Quantum free energy of scalar vibrations on the medial trellis lattice at T = 1/4

The infinite medial trellis lattice has sites A to E in each cell (r₁,r₂). The bonds are A–B, A–B(1,0), A–D(1,−1), A–E(0,−1), B–C, B–C(−1,0), C–D, C–E, D–E, D–E(−1,0) and their translates, where a bare letter means cell 0. Each site has one displacement u, with mass 1 on A, C, D, E and 2 on B. Bonds have energy ½κ(u − u′)², with κ = 1 on every bond. With ħ and Boltzmann's constant 1, bound W, the excess of the quantum over the classical free energy per mode.

Bounds are rounded outwards (lower ones down, upper ones up), and the gaps between them come from the printed numbers.

W is the mean of g = T ln(sinh y/y), y = 2√x, over the eigenvalues x = ω² of D, the matrix of force constants with each row divided by the mass of its site. As a sum of T ln(1 + x/ν²) over Matsubara frequencies ν, g(x) has derivatives of alternating sign. The largest absolute row sum of D is 8, so x ≤ 8.

Each of the two sites A and C has two springs to mass 2 and two springs to mass 1, so Dᵢᵢ = 4 and (D²)ᵢᵢ = 4² + 2×1/2 + 2×1 = 19.
Site B has four springs to mass 1, so Dᵢᵢ = 2 and (D²)ᵢᵢ = 2² + 4×1/2 = 6.
Each of the two sites D and E has four springs to mass 1, so Dᵢᵢ = 4 and (D²)ᵢᵢ = 4² + 4×1 = 20.

For k = 0, 1, …, the moments mₖ = ⟨xᵏ⟩ begin 1, 18/5, 84/5, 432/5, 464, 12738/5, 70848/5, 397408/5. The means of (8 − x)xᵏ begin 22/5, 12, 48, 1136/5, 5822/5, 31056/5.

A Gauss, Radau or Lobatto rule replaces the spectrum by a few weighted nodes with the same moments up to order K, fixing none, one or both ends of x's range as nodes. The others are the roots of a polynomial that is orthogonal under the weight which vanishes at those ends. The rule integrates a Hermite interpolant of g, whose remainder has one sign, so rules with a node at 0 give lower bounds and the others upper bounds.
K = 1: Lobatto gives (11/20) g(0) + (9/20) g(8), so W ≥ 0.363.
   Gauss gives g(18/5), so W ≤ 0.442.
K = 2: Radau gives (8/35) g(0) + (27/35) g(14/3), so W ≥ 0.417.
   Radau gives (121/145) g(30/11) + (24/145) g(8) ≈ 0.295 + 0.134, so W ≤ 0.429.
K = 3: Lobatto gives (7/40) g(0) + (3/4) g(4) + (3/40) g(8) ≈ 0 + 0.3600 + 0.0606, so W ≥ 0.4206.
   Gauss, from the roots of 4x² − 27x + 30, gives 0.4430 g((27 − √249)/8) + 0.55704 g((27 + √249)/8) ≈ 0.0891 + 0.3343, so W ≤ 0.4234.
K = 4: Radau, from the roots of 15x² − 114x + 172, gives (17/215) g(0) + 0.43133 g((57 − √669)/15) + 0.4896 g((57 + √669)/15) ≈ 0 + 0.12151 + 0.30108, so W ≥ 0.42259.
   Radau, from the roots of 105x² − 662x + 660, gives 0.397924 g(1.24141) + 0.582498 g(5.06335) + (51/2605) g(8) ≈ 0.071854 + 0.335365 + 0.015813, so W ≤ 0.42304.
K = 5: Lobatto, from the roots of 1320x² − 9585x + 13348, gives 0.0662197 g(0) + 0.411771 g(1.87862) + 0.515668 g(5.38275) + 0.00634103 g(8) ≈ 0 + 0.10660 + 0.31097 + 0.00512, so W ≥ 0.42269.
   Gauss, from the roots of 204x³ − 1908x² + 4753x − 2682, gives 0.240632 g(0.798220) + 0.320533 g(2.92631) + 0.438835 g(5.62841) ≈ 0.029165 + 0.119964 + 0.273676, so W ≤ 0.42281.
K = 6: Radau, from the roots of 5364x³ − 57768x² + 182727x − 157654, gives 0.04370 g(0) + 0.3169413 g(1.406554) + 0.2399774 g(3.671215) + 0.3993805 g(5.691806) ≈ 0 + 0.0638919 + 0.1076933 + 0.2511725, so W ≥ 0.422757.
   Radau, from the roots of 35356x³ − 312952x² + 711973x − 353378, gives 0.203161 g(0.688484) + 0.3290957 g(2.618156) + 0.46572656 g(5.5448141) + 0.00201701 g(8) ≈ 0.0214830 + 0.1124740 + 0.2871994 + 0.0016292, so W ≤ 0.422786.

Gaps are relative to the last row's midpoint, W ≈ 0.423, and K = 9 is skipped.
K | W ≥ | W ≤ | gap/W
6 | 0.422757 | 0.422786 | 0.0069%
7 | 0.4227637 | 0.4227714 | 0.0018%
8 | 0.4227682 | 0.4227702 | 0.00047%
10 | 0.42276900 | 0.42276915 | 3.5×10⁻⁵%
These rules and 20 exact moments took 0.1 s. The Wigner–Kirkwood series begins 3/5 − 28/75 + 256/525 − 3712/4725 ≈ −0.07132, with growing terms from the second on. At K = 8, knowing only x ≤ 16 gives W ≤ 0.4227707, and having no ceiling W ≤ 0.4227714, which multiply the gap by 1.3 and 1.6.

Doubling the mass of every A changes the moments to 1, 16/5, 69/5, 337/5, 6987/20, …, and K = 10 then gives 0.38340510 ≤ W′ ≤ 0.38340525. The reduced isotopic partition-function ratio r per A has ln r = 5(W − W′)/T, so 0.7872750 ≤ ln r ≤ 0.7872810, where Bigeleisen and Mayer's first-order formula gives 1.33.